Second-order bounds on the C5–N1 π bond order in 3-aminopyrrole

3-Aminopyrrole, C₄H₆N₂, is the planar ring NH–CH–C(NH₂)–CH–CH, numbered 1 to 5 in that order, with N6 on C3. The ring atoms lie on a circle in the yz plane, with z pointing from its centre to N1 and numbers increasing from +z towards +y, and outside bonds are radial (120° angles within substituents). It has N1–C2 = 1.38, C2–C3 = 1.40, C3–C4 = 1.43, C4–C5 = 1.39, C5–N1 = 1.36, C3–N6 = 1.38, N–H = 1.01 and C–H = 1.09 Å. Ĥ is the Coulomb Hamiltonian of 8 π electrons (36 more are frozen) in 6 orbitals: π₁² π₂² π₃² π₄² of Hartree–Fock (RHF) in cc-pVDZ, and the 2 virtual π combinations closest to the STO-3G space. Its rounded integrals define a finite-basis problem, not the continuum one. Energies are in Eh, with totals counted from E(RHF) = −263.849 Eh. The Fock levels are π₁ −0.560 (40% on N1), π₂ −0.457 (61% on N6), π₃ −0.307 (50% on C4), π₄ −0.254 (40% on C2), π₅ 0.303 (38% on C5) and π₆ 0.395 (44% on C3). Percentages are uncertified weights of orbitals on atoms and, below, of vectors in excitations i → a of the RHF determinant (only the largest are listed).

ψ is the lowest of 105 ¹A′ states (in Cs), and A is the C5–N1 π bond order, ½(u†v + v†u) summed over spin, for their atomic p_x orbitals u and v. Operators are projected on these states. Atomic orbitals are the valence STO-3G functions, projected on the active orbitals and Löwdin-orthogonalized. Enclose ⟨A⟩ in ψ with a width quadratic in the error of the trial states φ: Ritz vectors in the Hartree–Fock determinant's Krylov spaces. A sharp floor under the second level may be used. Bounds are rounded outwards. Widths are taken from the printed bounds; other table entries, intermediate steps and diagnostics use unrounded values.

As exceptions, shares of the width and ratios quoted in the text come from the printed numbers. The bound s on the sine of φ's angle to ψ is rounded up.

The one-electron matrix of A has the rounded eigenvalues −0.5, 0 (×4), 0.5. Filling the unrounded ones from either end with 4 pairs gives A₋ = −1 ≤ A ≤ A₊ = 1. The second ¹A′ level (28% π₄ → π₅), rounded down, is β = 0.258. A verified Cholesky factorization of Ĥ − β plus a rank-one term proves that only ψ lies below it (this step needs the whole matrix, and is not timed below). Let E and a be the means in φ, r = (Ĥ − E)φ, σ = ‖r‖ and f = (A − a)φ. By Temple and Eckart, the sine of φ's angle to ψ is at most s = σ/√(σ² + (β − E)²).

For x ⊥ φ, subtracting [Ĥ, |x⟩⟨φ| − |φ⟩⟨x|] from A leaves ⟨A⟩ unchanged since ψ is an eigenstate (the hypervirial theorem). In φ, the mean becomes a′ = a − 2⟨r, x⟩ and the spread ρ = ‖f − Kx‖, where K is Ĥ − E projected off φ. Splitting ψ along and across φ then puts ⟨A⟩ between a′ ∓ 2sρ + s²(A∓ − a′ ∓ 2σ‖x‖), and solving Kx ≈ f removes the term linear in s.

Krylov 6 has E = −0.0453 and σ = 0.003225, so s = 0.003225/√(0.003225² + 0.3033²) ≈ 0.0107. It has a = 0.511525, ‖f‖ = 0.4136 and ⟨r, f⟩ = 0.000573. On f, K has mean 0.60062 and root mean square 0.67443, so the best multiple is x = (0.60062/0.67443²) f = 1.32 f, with ρ = 0.4136×√(1 − (0.60062/0.67443)²) ≈ 0.188. With x minimizing ρ among m vectors f, Kf, …:
m | ms | ρ | ‖x‖ | a′ | 2sρ | lower | upper
0 | – | 0.414 | 0 | 0.511525 | 0.00880 | 0.502 | 0.521
1 | 1 | 0.188 | 0.546 | 0.510012 | 0.00400 | 0.5058 | 0.5141
2 | 4 | 0.0733 | 0.803 | 0.509159 | 0.00156 | 0.5074 | 0.5108
4 | 7 | 0.0194 | 0.879 | 0.508958 | 0.000413 | 0.5083 | 0.5095
8 | 10 | 0.00158 | 0.891 | 0.508951 | 3.36×10⁻⁵ | 0.50874 | 0.50905
16 | 14 | 2.89×10⁻⁶ | 0.892 | 0.508955 | 6.15×10⁻⁸ | 0.50878 | 0.50902

At m = 16 the bounds are 0.508955 − 6.15×10⁻⁸ − 0.000113×(1.509 + 0.0058) and 0.508955 + 6.15×10⁻⁸ + 0.000113×(0.491 + 0.0058). The two terms in ρ are then 0.051% of the width, against 93% at m = 0. The last x is 61% π₃ → π₅, 6.1% π₁ → π₅ and 5.7% π₁ → π₆, and its largest contributions to a′ − a are −0.0017 (π₃ → π₅), −0.00042 (π₁ → π₅) and −0.00018 (π₂ → π₅).

Diagonalization gives 0.5089521, from which these errors are counted. Each row uses the first m within 15% of its best width, and the last column divides its width by 0.0257, the distance from RHF's 0.5347 to the uncertified true 0.5090 (A₋ or A₊ marks a bound no better than that):
φ | dimension | σ | s | error of a | of the last a′ | width at m = 0 | m used | lower | upper | relative width
RHF | 1 | 0.197 | 0.607 | 0.026 | 0.019 | 1.6 | 4 | −0.3 | 0.9 | 47
Krylov 2 | 2 | 0.0701 | 0.229 | 0.0094 | 0.0019 | 0.50 | 8 | 0.42 | 0.55 | 5.1
Krylov 4 | 4 | 0.0134 | 0.0442 | 0.0062 | 4.9×10⁻⁵ | 0.078 | 8 | 0.5058 | 0.5102 | 0.17
Krylov 6 | 6 | 0.00323 | 0.0107 | 0.0026 | 2.6×10⁻⁶ | 0.019 | 16 | 0.50878 | 0.50902 | 0.0093
Krylov 8 | 8 | 0.000630 | 0.00208 | 0.00023 | 2.4×10⁻⁷ | 0.0036 | 16 | 0.5089458 | 0.5089545 | 0.00034

From Krylov 2 to Krylov 8, s falls 110-fold, the plain width 140-fold and the corrected one 15000-fold. The RHF value, 0.53471842, is first excluded by Krylov 4, and Krylov 8 proves that correlation in this space lowers ⟨A⟩ by 0.0257639 to 0.0257727. Of the uncertified shift, −0.0257, changes of occupation (chiefly π₁ −0.014, π₃ −0.040, π₄ −0.051, π₅ +0.067 and π₆ +0.044) supply −0.0204. The other −0.0053 is off-diagonal, A_pq times the density matrix, with its largest terms from π₃–π₅ (2×0.218×(−0.0129) ≈ −0.0056), π₂–π₄ (2×0.108×(−0.0137) ≈ −0.0030) and π₁–π₄ (2×0.178×0.00562 ≈ 0.0020).